Vibrational levels v = 0 to 6 of ²⁷Al³⁴S⁺

The ³Π state of ²⁷Al³⁴S⁺, not rotating and with electron spin ignored, is modelled in cm⁻¹ on the whole line by

H = −5.426 d²/dx² + V, V = 8510y² + 1200y³ − 600y⁴ − 800y⁵, y = 1 − e⁻ˣ < 1.

Here x = 2.2(r − 2.201) for a bond length r in Å, and the reduced mass 15.037 u gives the kinetic coefficient K = 5.426. V was fitted to B3LYP/def2-TZVPP energies from 1.96 to 2.67 Å (rms error 4 cm⁻¹ about its unrounded minimum) and made to keep a single well outside that range; the rounded numbers define H.

Enclose the eigenvalues E₀ < … < E₆. Could a single Morse curve have these 7 levels? All claims are about this model, not about experiment.

Bounds, including derived ones and any figure marked "at least", are rounded outwards (lower ones down, upper ones up). Unless stated otherwise, widths and differences come from the printed numbers.

A lower bound on E₆ from a trial function needs one on E₇ first. The Morse curve M = 7950(y + 0.026)² − 61 lies under V, since V − M ≈ 55.63 − 413.4y + 560y² + 1200y³ − 600y⁴ − 800y⁵ is never negative for y ≤ 1 (Sturm's theorem). Its levels, 426.1876(v + ½) − 5.426(v + ½)² − 61, are lower bounds by the min–max principle: E₀ ≥ 150.7, E₁ ≥ 566.0, E₂ ≥ 970.5, E₃ ≥ 1364.1, E₄ ≥ 1746.9, E₅ ≥ 2118.8, E₆ ≥ 2479.9 and E₇ ≥ 2830.1.

As trial functions take φ_v = exp(−(39.25 − v)x − 39.3e⁻ˣ) L_v^(78.5 − 2v)(78.6e⁻ˣ), with L a Laguerre polynomial. They are the eigenfunctions of a Morse curve close to 8380.4(y + 0.0115)², and their mean energies ε and variances σ² are rational. Kato's inequalities, ε − σ²/(β − ε) ≤ E_v ≤ ε + σ²/(ε − α) for E_(v−1) ≤ α < ε < β ≤ E_(v+1), pass each level's best bound so far to its neighbour. Going down, the first step is 2576.202 − 1042.6/(2830.1 − 2576.202) for E₆. Going up from E₀ ≤ 214.04, the first step is 633.079 + 605.02/419.039 for E₁.

v | ε | σ² | lower | upper
0 | 214.035 | 297.4 | 213.32 | 214.04
1 | 633.079 | 605.02 | 631.59 | 634.53
2 | 1042.243 | 565.08 | 1040.82 | 1043.63
3 | 1441.322 | 456.69 | 1440.14 | 1442.48
4 | 1830.123 | 450.31 | 1828.92 | 1831.29
5 | 2208.471 | 635.30 | 2206.72 | 2210.16
6 | 2576.202 | 1042.6 | 2572.09 | 2579.06

Lehmann's method uses all functions at once: if (H − λ)(H − 2830.1) is negative on a j-dimensional space, at least j levels lie between λ and 2830.1, and as at most 7 lie below that, E_(7−j) > λ. Take exp(−(33.25 + k)x − 39.3e⁻ˣ) for k = 0, …, N − 1, which span φ₀ to φ₆ at N = 7. With Ritz values from above, the widths for some of the levels, in parts per million of the fundamental (419.6 cm⁻¹), are as follows. The first row is the table above, and the others are taken before rounding. Only the first row's time includes optimizing the exponents.

functions | E₀ | E₁ | E₃ | E₄ | E₅ | E₆ | time
one each | 1700 | 7000 | 5600 | 5600 | 8200 | 17000 | 500 ms
N = 7 | 0.041 | 2.0 | 260 | 750 | 1900 | 7900 | 6 ms
N = 11 | <0.001 | <0.001 | 0.0029 | 0.11 | 0.75 | 16 | 10 ms
N = 15 | <0.001 | <0.001 | <0.001 | <0.001 | <0.001 | 0.0014 | 10 ms

Combining the same 7 functions divides the width by 41000 for E₀, and by 2.2 for E₆. For v = 2 and 3, ε is provably below E_v (by up to 0.16), so the mean alone would have been a false upper bound. The best of these enclosures for ²⁷Al³⁴S⁺, rounded outwards, are:

v | E_v | E_v − 2E_(v−1) + E_(v−2)
0 | [213.37246, 213.37247] | –
1 | [633.01391, 633.01392] | –
2 | [1042.40444, 1042.40445] | [−10.25094, −10.25090]
3 | [1441.44456, 1441.44457] | [−10.35043, −10.35039]
4 | [1830.03142, 1830.03143] | [−10.45328, −10.45324]
5 | [2208.05986, 2208.05987] | [−10.55844, −10.55840]
6 | [2575.42339, 2575.42340] | [−10.66493, −10.66489]

A Morse spectrum has equal second differences, so these levels are not one. Extrapolating it from the lowest three gives 15E₂ − 24E₁ + 10E₀ for v = 6. That lies in [2577.45712, 2577.45761], and is too high by at least 2.0 cm⁻¹.

Gaps and ratios use the printed bounds unless stated. Intermediate decimals and uncertified values are each rounded from full precision.